Is there a gap in a dipole-conserving chain of thin-torus type?

Each site of an infinite chain has the states |0⟩, |1⟩, |2⟩, and H = Σhᵢ, where hᵢ acts on 3 consecutive sites as P₁ + P₂, with orthogonal projectors on
P₁: 3|020⟩ − |101⟩
P₂: the span of |011⟩, |012⟩, |021⟩, |022⟩, |110⟩, |111⟩, |112⟩, |120⟩, |121⟩, |122⟩, |210⟩, |211⟩, |212⟩, |220⟩, |221⟩, |222⟩
Bound Δ, the infimum of the positive spectrum over all finite defects and domain walls between zero-energy states.

All bounds are rounded outwards (lower ones down, upper ones up). The percentage width comes from the printed bounds, as does the percentage after “at least”, which is rounded down.

The moves conserve the count N(1) + 2N(2). Up to period 3, the repeating patterns on which no term acts are 0 and 001.

Upper bounds. H maps a finite defect in such patterns only to other shapes and positions of it, and any positive level among these is at least Δ. A search of thousands of defects for low levels gave these examples:
- …000 2 000… and …000 101 000… form a closed class, which stays in place. On it 10H = [[9,−3], [−3,1]]. Here there is 1 zero mode, and the next level is 1.
- …000 102 000… and …000 1101 000… form a closed class, which stays in place. On it 10H = [[9,−3], [−3,21]]. Here the lowest level is (15 − 3√5)/10 ≤ 0.8292.
- …000 2002 000…, …000 10102 000…, …000 20101 000… and …000 101101 000… form a closed class, which stays in place. On it 10H = [[18,−3,−3,0], [−3,10,0,−3], [−3,0,10,−3], [0,−3,−3,22]]. Here the lowest level is at most 0.7133, a root of 25x³ − 125x² + 190x − 81.

On 4 sites, h₁+h₂ splits the strings on which it acts into connected classes:
0011 (and 19 more with this spectrum): 1
0020 0101 (and 1 more with this spectrum): [[9,−3], [−3,1]]/10, eigenvalues 0, 1
0110 (and 35 more with this spectrum): 2
0201 1011 (and 3 more with this spectrum): [[9,−3], [−3,11]]/10, characteristic polynomial 10x² − 20x + 9, eigenvalues (10 − √10)/10, (10 + √10)/10

On 5 sites, h₁+h₂+h₃ has these classes:
00011 (and 27 more with this spectrum): 1
00020 00101 (and 4 more with this spectrum): [[9,−3], [−3,1]]/10, eigenvalues 0, 1
00110 (and 71 more with this spectrum): 2
00201 01011 (and 3 more with this spectrum): [[9,−3], [−3,11]]/10, characteristic polynomial 10x² − 20x + 9, eigenvalues (10 − √10)/10, (10 + √10)/10
01020 01101 (and 5 more with this spectrum): [[9,−3], [−3,21]]/10, characteristic polynomial 5x² − 15x + 9, eigenvalues (15 − 3√5)/10, (15 + 3√5)/10
01110 (and 71 more with this spectrum): 3
02001 10020 10101: [[9,0,−3], [0,9,−3], [−3,−3,2]]/10, eigenvalues 0, 9/10, 11/10
02011 10111 (and 7 more with this spectrum): [[19,−3], [−3,21]]/10, characteristic polynomial 10x² − 40x + 39, eigenvalues (20 − √10)/10, (20 + √10)/10
02020 02101 10120: [[18,−3,−3], [−3,21,0], [−3,0,21]]/10, eigenvalues 3/2, 21/10, 12/5

A short certificate, checked exactly, is M = 0.5{h₁,h₂} + 0.5{h₂,h₃} + {h₁,h₃} + ΣᵢΣ_P aᵢ(P) Pᵢ ≥ 0, where h = ΣP:
projector | a₁, a₂, a₃ | 1 − Σa
P₁ | 0.19, 0.09, 0.19 | 0.53
P₂ | 0.28, −0.09, 0.28 | 0.53
The anticommutators have total weight 1 at each distance up to 2, as in H², and farther terms commute and have products ≥ 0. So the translates of M add up to at most H² − 0.53H, and Δ ≥ 0.53. On each class of connected states on which a term acts, M is
00011 (and 27 more with this spectrum): 7/25
00020 00101 (and 3 more with this spectrum): [[171,−57], [−57,19]]/1000, eigenvalues 0, 19/100
00110 (and 59 more with this spectrum): 119/100
00200 01010: [[81,−27], [−27,9]]/1000, eigenvalues 0, 9/100
00201 01011 (and 3 more with this spectrum): [[81,−177], [−177,389]]/1000, characteristic polynomial 50000x² − 23500x + 9, eigenvalues 0.000383, 0.470
01020 01101 (and 1 more with this spectrum): [[171,−507], [−507,1509]]/1000, eigenvalues 0.000589, 1.68
01110 (and 71 more with this spectrum): 447/100
02001 10020 10101: [[171,90,−87], [90,171,−87], [−87,−87,58]]/1000, eigenvalues 0, 81/1000, 0.319
02011 10111 (and 7 more with this spectrum): [[2251,−807], [−807,1509]]/1000, eigenvalues 0.992, 2.77
02020 02101 10120: [[1962,−777,−777], [−777,1509,90], [−777,90,1509]]/1000, eigenvalues 0.667, 1.42, 2.89
10201 11011 (and 3 more with this spectrum): [[81,−327], [−327,2769]]/1000, characteristic polynomial 12500x² − 35625x + 1467, eigenvalues 0.0418, 2.81
11021 (and 11 more with this spectrum): 64/25

Lower bounds. Let εₘ be the least nonzero level of m consecutive terms with open ends. Terms more than 2 apart commute, so their products are ≥ 0, and ‖h‖ ≤ 1. Squaring the block and adding its translates, as Knabe did, then gives Δ ≥ (mεₘ − 2²)/(m − 2), which no length below makes positive. More flexibly, a semidefinite program makes Σᵢⱼhᵢhⱼ/(m − |i − j|) − γΣhᵢ/m + Y⊗1 − 1⊗Y ≥ 0 on the block, where Y acts on the excited states of m − 1 terms, within each class of strings that they connect. Over all translates Y cancels and only distant products are missing, so H² ≥ γH and Δ ≥ γ.
m | largest matrix | εₘ ≥ | in the class of | unknowns in Y | γ | seconds
3 | 3 | 0.6837 | 00201 | 70 | 0.611 | 0.7
4 | 4 | 0.6837 | 000201 | 240 | 0.689 | 2
5 | 5 | 0.6837 | 0000201 | 797 | 0.7051 | 9

What mattered at m = 5. Each version of that inequality is limited by a worst block state (uncertified), whose products at distance 0, 1, … add up to about the best γ, in units of its energy. With Y = 0 it has 20, 25, 10, 25, 20% of its energy on successive terms (averaged over degenerate states), whereas Y forces equal shares.
version | % of its energy in the leading parts of h | products by distance | γ
Y = 0 | P₁: 79, P₂: 21 | 1.000, −0.045, −0.416, 0.005, ≈0 | 0.543
no products beyond distance 2 | P₁: 81, P₂: 19 | 1.000, −0.066, −0.266 | 0.668
full | P₁: 81, P₂: 19 | 1.000, −0.055, −0.241, 0.002, ≈0 | 0.7051

So 0.7051 ≤ Δ ≤ 0.7133, a width of 1.1% of the upper bound. The level ε₅ ≤ 0.6838, with 25, 25, ≈0, 25, 25% of its energy on successive terms (averaged over its degenerate states), lies at least 3.0% below Δ: the ends put it inside the bulk gap.